Bottom of the lowest band, from local energies, in a face-centred orthorhombic lattice with space group Fmmm

A particle in the infinite continuum has H = −∇² + V, where

V = 4 C₁
C₁ = cos x cos y cos z

The coordinates are the phases bᵢ·r of the conventional cell's reciprocal basis, so ∇² = ∂x² + 0.75∂y² + 1.25∂z², with energies in units of ħ²b₁²/2m. Reciprocal vectors G = (h, j, l) have integer entries that are all even or all odd, and |G|² = h² + 0.75j² + 1.25l². Bound the least energy E₀, which is measured from V's mean.

Bounds are rounded outwards (lower ones down, upper ones up). Percentages come from the printed numbers.

Term by term, V ≥ v = −(4×1) = −4. To improve on E₀ ≥ −4, write H = (∇ + ∇S)†·(∇ + ∇S) + ε, with S real and periodic. Here ε = V + ∇²S − |∇S|² is the local energy of exp(−S). The first term is nonnegative and annihilates exp(−S), so min ε ≤ E₀ ≤ max ε (Barta).

Build S from C₁. Each symmetrized wave C below has −∇²C = tC, so its coefficient in ∇Cᵢ·∇Cⱼ is that in CᵢCⱼ times (tᵢ + tⱼ − t)/2.

wave | t | size at most
C₁ | 3 | 1
C₂ = cos 2y | 3 | 1
C₃ = cos 2x | 4 | 1
C₄ = cos 2z | 5 | 1
C₅ = cos 2x cos 2y | 7 | 1
C₆ = cos 2y cos 2z | 8 | 1
C₇ = cos 2x cos 2z | 9 | 1
C₈ = cos 2x cos 2y cos 2z | 12 | 1

C₁² = 1/8 + (1/8) C₂ + (1/8) C₃ + (1/8) C₄ + (1/8) C₅ + (1/8) C₆ + (1/8) C₇ + (1/8) C₈, so |∇C₁|² = 3/8 + (3/16) C₂ + (1/8) C₃ + (1/16) C₄ − (1/16) C₅ − (1/8) C₆ − (3/16) C₇ − (3/8) C₈

For S = s₁C₁, ε has mean −0.375 s₁², and its terms include C₁ times 4 − 3 s₁.

The coefficient 4/3 would make ∇²S cancel V. Tuned for a term-by-term estimate, S = C₁ gives
ε = −0.375 + C₁ − 0.1875 C₂ − 0.125 C₃ − 0.0625 C₄ + 0.0625 C₅ + 0.125 C₆ + 0.1875 C₇ + 0.375 C₈.
The waves add up to at most 2.1250 in size, so E₀ ≥ −2.500.

Tuned for the true minimum, S = 0.94 C₁ gives
ε = −0.33135 + 1.18 C₁ − 0.165675 C₂ − 0.11045 C₃ − 0.055225 C₄ + 0.055225 C₅ + 0.11045 C₆ + 0.165675 C₇ + 0.33135 C₈.
Subdivision proves −1.420 ≤ ε ≤ 1.19 everywhere.

Since min ε is concave in S, it can be maximized numerically, and then proved by subdivision. The listed waves join S in order of their terms' sizes in the last ε above. The shortfall is measured from the upper end of −0.7091 ≤ E₀ ≤ −0.7090, which Ritz's method and a Schur complement give in 770 fully symmetric functions (the ground state is positive, so it has that symmetry).

waves in S | rounded coefficient of C₁ | E₀ ≥ | relative shortfall | time
C₁ | 0.94 | −1.420 | 100% | 42 ms
+ C₂, C₈ | 1.2 | −1.018 | 44% | 0.2 s
+ C₃, C₆, C₇ | 1.2 | −0.913 | 29% | 0.99 s
+ C₄, C₅ | 1.2 | −0.884 | 25% | 3.7 s
+ 8 more from the previous row's ε | 1.3 | −0.760 | 7.2% | 0.7 s
+ 16 more from the previous row's ε | 1.3 | −0.722 | 1.8% | 1.1 s

The dual of the first row minimizes the energy over densities subject only to the uncertainty relation ⟨−∇²⟩ ≥ (9/4) ⟨C₁⟩²/⟨3/8 + (3/16) C₂ + (1/8) C₃ + (1/16) C₄ − (1/16) C₅ − (1/8) C₆ − (3/16) C₇ − (3/8) C₈⟩. These means are uncertified:

mean of | relaxed density | ground state
C₁ | −0.54 | −0.36
−∇² | 0.77 | 0.74

Second-order perturbation theory gives −4²×(1/8)/3 ≈ −0.6667, which is provably too high, by about 6.0% of |E₀|.